A one-dimensional cluster A₃BC with contact forces

The real line holds three bosons A of mass 3, one particle B of mass 2 and one particle C of mass 2. H = Σpᵢ²/2mᵢ + Σgᵢⱼδ(xᵢ − xⱼ) over ten pairs (ħ = 1), where g(AA) = −1, g(AB) = 0, g(AC) = −2 and g(BC) = −1. Is A₃BC stable, and where is the bottom E of its spectrum?

Decimal bounds, including those on the margin of stability, are rounded outwards (lower ones down, upper ones up). Percentages come from the printed bounds.

A pair of reduced mass μ has the cusp exp(−κ|x|), with κ = −μg: κ(AA) = 1 × 3/2 = 3/2, κ(AB) = 0 × 6/5 = 0, κ(AC) = 2 × 6/5 = 12/5 and κ(BC) = 1 × 1 = 1. So A₂ is bound at −½ × 3/2 × 1 = −3/4, AC is bound at −½ × 12/5 × 2 = −12/5 and BC is bound at −½ × 1 × 1 = −1/2.

Hall–Post: the internal kinetic energy is the sum of the pairs' relative ones with weights (mᵢ + mⱼ)/13, and each weight divides that pair's energy. That gives E ≥ −3 × (3/4)/(6/13) − 3 × (12/5)/(5/13) − (1/2)/(4/13) = −1261/50 = −25.2200.

Barta: E is at least the least Hψ/ψ of any positive ψ. The product ψ of the ten cusps cancels every δ, and decays in each gap at the rate a = Σκ of the pairs spanning it. With vᵢ = −∂ᵢ ln ψ/mᵢ, the ten orderings up to reflection have
ordering | a | v | Hψ/ψ = −Σ½mv² | probability, rounded to sum to 1
AAABC | 27/5, 39/5, 36/5, 41/5 | −9/5, −4/5, 1/5, −1/2, 41/10 | −1147/50 | 0.0261
AAACB | 27/5, 39/5, 36/5, 1 | −9/5, −4/5, 1/5, 31/10, 1/2 | −787/50 | 0.2143
AABAC | 27/5, 39/5, 44/5, 41/5 | −9/5, −4/5, −1/2, 1/5, 41/10 | −1147/50 | 0.0214
AABCA | 27/5, 39/5, 44/5, 27/5 | −9/5, −4/5, −1/2, 17/10, 9/5 | −691/50 | 0.0325
AACAB | 27/5, 39/5, 32/5, 1 | −9/5, −4/5, 7/10, 9/5, 1/2 | −571/50 | 0.2411
AACBA | 27/5, 39/5, 32/5, 27/5 | −9/5, −4/5, 7/10, 1/2, 9/5 | −571/50 | 0.0446
ABAAC | 27/5, 32/5, 44/5, 41/5 | −9/5, −1/2, −4/5, 1/5, 41/10 | −1147/50 | 0.0260
ABACA | 27/5, 32/5, 44/5, 27/5 | −9/5, −1/2, −4/5, 17/10, 9/5 | −691/50 | 0.0396
ACAAB | 27/5, 44/5, 32/5, 1 | −9/5, −17/10, 4/5, 9/5, 1/2 | −691/50 | 0.2137
BAAAC | 1, 32/5, 44/5, 41/5 | −1/2, −9/5, −4/5, 1/5, 41/10 | −1147/50 | 0.1407
The least value, in AAABC, AABAC, ABAAC and BAAAC, proves E ≥ −1147/50 = −22.9400. The probabilities go as 1/Πa, and averaging with their unrounded values gives E ≤ −31/2 = −15.5000.

The v need not be a gradient. Squaring ∂ᵢ + mᵢvᵢ proves E ≥ −max Σ½mv² whenever the separation speeds of two neighbours, before and after their exchange, add up to at least −2g: 2 for AA, 0 for AB, 4 for AC and 2 for BC. The optimum rounds to this, with v reversed and negated in mirror images.
ordering | v | Σ½mv²
AAABC | −1.62, −0.62, 0.38, −0.51, 3.33 | 16.0788
AAACB | −1.88, −0.88, 0.12, 2.9, 1.06 | 16.0184
AABAC | −1.62, −0.62, −0.51, 0.38, 3.33 | 16.0788
AABCA | −1.84, −0.84, −0.66, 1.25, 2.3 | 16.0699
AACAB | −2.09, −1.09, 0.84, 2.06, 0.81 | 16.0614
AACBA | −2.08, −1.08, 0.75, 0.84, 2.09 | 16.05945
ABAAC | −1.56, −0.55, −0.66, 0.34, 3.35 | 16.0022
ABACA | −1.82, −0.69, −0.87, 1.3, 2.29 | 16.1362
ACAAB | −2.31, −1.24, 0.83, 1.83, 0.7 | 16.08845
BAAAC | −0.6, −1.61, −0.61, 0.39, 3.32 | 16.05685
In BAAAC, for instance, BA has −1.01 + 1.01 = 0 with ABAAC, AA has 2 × 1 = 2 and AC has 2.93 + 1.07 = 4 with BAACA. Hence E ≥ −16.1362.

For an upper bound, let the rate in a gap depend freely on the two groups that it separates: a = 6 for A–A₂BC, 1.5 for B–A₃C, 7.1 for C–A₃B, 8.4 for A₂–ABC, 6.9 for AB–A₂C, 8.8 for AC–A₂B and 7.4 for BC–A₃.
ordering | probability, rounded to sum to 1 | v | Σ½mv² | contacts Σga
AAABC | 0.0399 | −2, −0.8, 1/3, 0.15, 3.55 | 19.75 | −6 − 8.4 − 7.1 = −21.5
AAACB | 0.1886 | −2, −0.8, 1/3, 2.95, 0.75 | 16.39 | −6 − 8.4 − 14.8 − 1.5 = −30.7
AABAC | 0.0335 | −2, −0.8, −0.2, 17/30, 3.55 | 20.08 | −6 − 14.2 = −20.2
AABCA | 0.0397 | −2, −0.8, −0.2, 1.4, 2 | 14.96 | −6 − 8.8 − 12 = −26.8
AACAB | 0.2023 | −2, −0.8, 0.75, 1.8, 0.75 | 12.95 | −6 − 16.8 − 13.8 = −36.6
AACBA | 0.0506 | −2, −0.8, 0.75, 0.45, 2 | 13.73 | −6 − 16.8 − 6.9 = −29.7
ABAAC | 0.0408 | −2, −0.45, −19/30, 17/30, 3.55 | 19.89 | −8.8 − 14.2 = −23
ABACA | 0.0483 | −2, −0.45, −19/30, 1.4, 2 | 14.76 | −17.6 − 12 = −29.6
ACAAB | 0.1931 | −2, −1.4, 19/30, 1.8, 0.75 | 13.98 | −12 − 17.6 − 6.9 = −36.5
BAAAC | 0.1632 | −0.75, −1.8, −19/30, 17/30, 3.55 | 19.11 | −6.9 − 8.8 − 14.2 = −29.9
The unrounded entries give E ≤ −15.7892, and sums of 3, 8 and 24 such functions, with identical particles told apart and then symmetrized, give −15.8199, −15.8645 and −15.8749 (3.5 s).

Against E ≤ −15.8749, relative gaps are 59% for Hall–Post, 45% for Barta and 1.2% for the unrounded v, whose bound is −16.0604 (30 ms). Uncertified, the optimum's multipliers (and the trial state) give probability 0.178 (0.194) to AACAB, 0.181 (0.191) to ACAAB and 0.176 (0.183) to AAACB, the trial state's three likeliest orderings, while ⟨δ⟩ is 3.05 (3.12) for AA, 1.12 (1.15) for AB, 3.58 (3.51) for AC and 1.49 (1.33) for BC.

The same bound on the fragments gives thresholds of at least −15.2709 for B + A₃C, at least −7.9935 for A + A₂BC, at least −7.2546 for AB + A₂C, at least −3.8074 for A₂ + ABC, −7/2 for BC + A₃, at least −3.1501 for AC + A₂B and at least −3.0001 for C + A₃B. So A₃BC is stable, by at least 0.6040, or about 3.8% of |E|.